Quantum energy of scalar vibrations on the floret pentagonal lattice at T = 1/4

The infinite floret pentagonal lattice has sites A to I in each cell (r₁,r₂). The bonds are A–B, A–D, A–I(0,−1), B–E, B–H(1,−1), C–D, C–F(−1,0), C–H(0,−1), D–H, E–F, E–H, F–G, G–H(1,0), G–I, H–I and their translates, where a bare letter means cell 0. Each site has one displacement u, with mass 1 on A, F, H and 4 on B, C, D, E, G, I. Bonds have energy ½κ(u − u′)², with κ = 1 on every bond. With ħ and Boltzmann's constant 1, bound W, the excess of the quantum over the classical mean energy per mode.

Bounds are rounded outwards (lower ones down, upper ones up), and the gaps between them come from the printed numbers.

W is the mean of g = T(y coth y − 1), y = 2√x, over the eigenvalues x = ω² of D, the matrix of force constants with each row divided by the mass of its site. As a sum of 2Tx/(x + ν²) over Matsubara frequencies ν, g(x) has derivatives of alternating sign. The absolute entries of D map the site weights (1, 1, 1, 1, 1, 1, 1, 6, 1) to (6, 11/4, 11/4, 11/4, 11/4, 6, 11/4, 42, 11/4), at most 7 times as much, so x ≤ 7.

Each of the two sites A and F has three springs to mass 4, so Dᵢᵢ = 3 and (D²)ᵢᵢ = 3² + 3×1/4 = 39/4.
Each of the six sites B, C, D, E, G and I has one spring to mass 4 and two springs to mass 1, so Dᵢᵢ = 3/4 and (D²)ᵢᵢ = (3/4)² + 1/16 + 2×1/4 = 9/8.
Site H has six springs to mass 4, so Dᵢᵢ = 6 and (D²)ᵢᵢ = 6² + 6×1/4 = 75/2.

For k = 0, 1, …, the moments mₖ = ⟨xᵏ⟩ begin 1, 11/6, 85/12, 285/8, 9533/48, 28019/24, 2714719/384, 33425435/768. The means of (7 − x)xᵏ begin 31/6, 23/4, 335/24, 2437/48, 10693/48, 423409/384.

A Gauss, Radau or Lobatto rule replaces the spectrum by a few weighted nodes with the same moments up to order K, fixing none, one or both ends of x's range as nodes. The others are the roots of a polynomial that is orthogonal under the weight which vanishes at those ends. The rule integrates a Hermite interpolant of g, whose remainder has one sign, so rules with a node at 0 give lower bounds and the others upper bounds.
K = 1: Lobatto gives (31/42) g(0) + (11/42) g(7), so W ≥ 0.281.
   Gauss gives g(11/6), so W ≤ 0.434.
K = 2: Radau gives (134/255) g(0) + (121/255) g(85/22), so W ≥ 0.348.
   Radau gives (961/1095) g(69/62) + (134/1095) g(7) ≈ 0.2573 + 0.1313, so W ≤ 0.389.
K = 3: Lobatto gives 0.3997 g(0) + 0.5180 g(335/138) + 0.08226 g(7) ≈ 0 + 0.2756 + 0.0883, so W ≥ 0.363.
   Gauss, from the roots of 134x² − 815x + 545, gives 0.7653 g(0.7649) + 0.2347 g(5.317) ≈ 0.1642 + 0.2120, so W ≤ 0.377.
K = 4: Radau, from the roots of 1090x² − 8047x + 9910, gives 0.29041 g(0) + 0.53935 g(1.5620) + 0.17024 g(5.8206) ≈ 0 + 0.2068 + 0.1628, so W ≥ 0.3696.
   Radau, from the roots of 2812x² − 13108x + 6991, gives 0.6916 g(0.6143) + 0.25414 g(4.0472) + 0.05428 g(7) ≈ 0.1228 + 0.1923 + 0.0582, so W ≤ 0.3733.
K = 5: Lobatto, from the roots of 223712x² − 1318478x + 1225341, gives 0.218286 g(0) + 0.548918 g(1.1562) + 0.190440 g(4.7375) + 0.0423556 g(7) ≈ 0 + 0.1660 + 0.1597 + 0.0454, so W ≥ 0.3711.
   Gauss, from the roots of 138144x³ − 1343294x² + 3223139x − 1315469, gives 0.6220 g(0.5114) + 0.25909 g(2.9947) + 0.11891 g(6.2177) ≈ 0.09391 + 0.15985 + 0.11854, so W ≤ 0.3723.
K = 6: Radau, from the roots of 42095008x³ − 429270648x² + 1129390070x − 582176443, gives 0.09045 g(0) + 0.56786 g(0.67909) + 0.2298745 g(3.247592) + 0.111811 g(6.27098) ≈ 0 + 0.110003 + 0.149968 + 0.112058, so W ≥ 0.37202.
   Radau, from the roots of 89871680x³ − 822447568x² + 1857017522x − 727880039, gives 0.607820 g(0.494348) + 0.25676 g(2.7947) + 0.1165946 g(5.862297) + 0.0188255 g(7) ≈ 0.089031 + 0.150963 + 0.112019 + 0.020199, so W ≤ 0.37222.

Gaps are relative to the last row's midpoint, W ≈ 0.372.
K | W ≥ | W ≤ | gap/W
6 | 0.37202 | 0.37222 | 0.054%
7 | 0.372040 | 0.372066 | 0.0070%
8 | 0.3720634 | 0.3720650 | 0.00043%
9 | 0.37206351 | 0.37206374 | 6.2×10⁻⁵%
These rules and 20 exact moments took 0.2 s. The Wigner–Kirkwood series begins 11/18 − 17/27 + 76/63 − 38132/14175 ≈ −1.502, with growing terms. Over a range of T, K = 8 gives:
T | W ≥ | W ≤
1 | 0.143974 | 0.143975
1/2 | 0.251293 | 0.251294
1/4 | 0.372063 | 0.372065
1/8 | 0.46902 | 0.46919
1/16 | 0.5278 | 0.5290

Taking diagonal elements on F alone, with moments 1, 3, 39/4, 513/16, 3387/32, 22449/64, …, bounds its kinetic energy per coordinate: 0.427194489 ≤ ⟨p²/2m⟩ ≤ 0.427194587, where classically it is 1/8.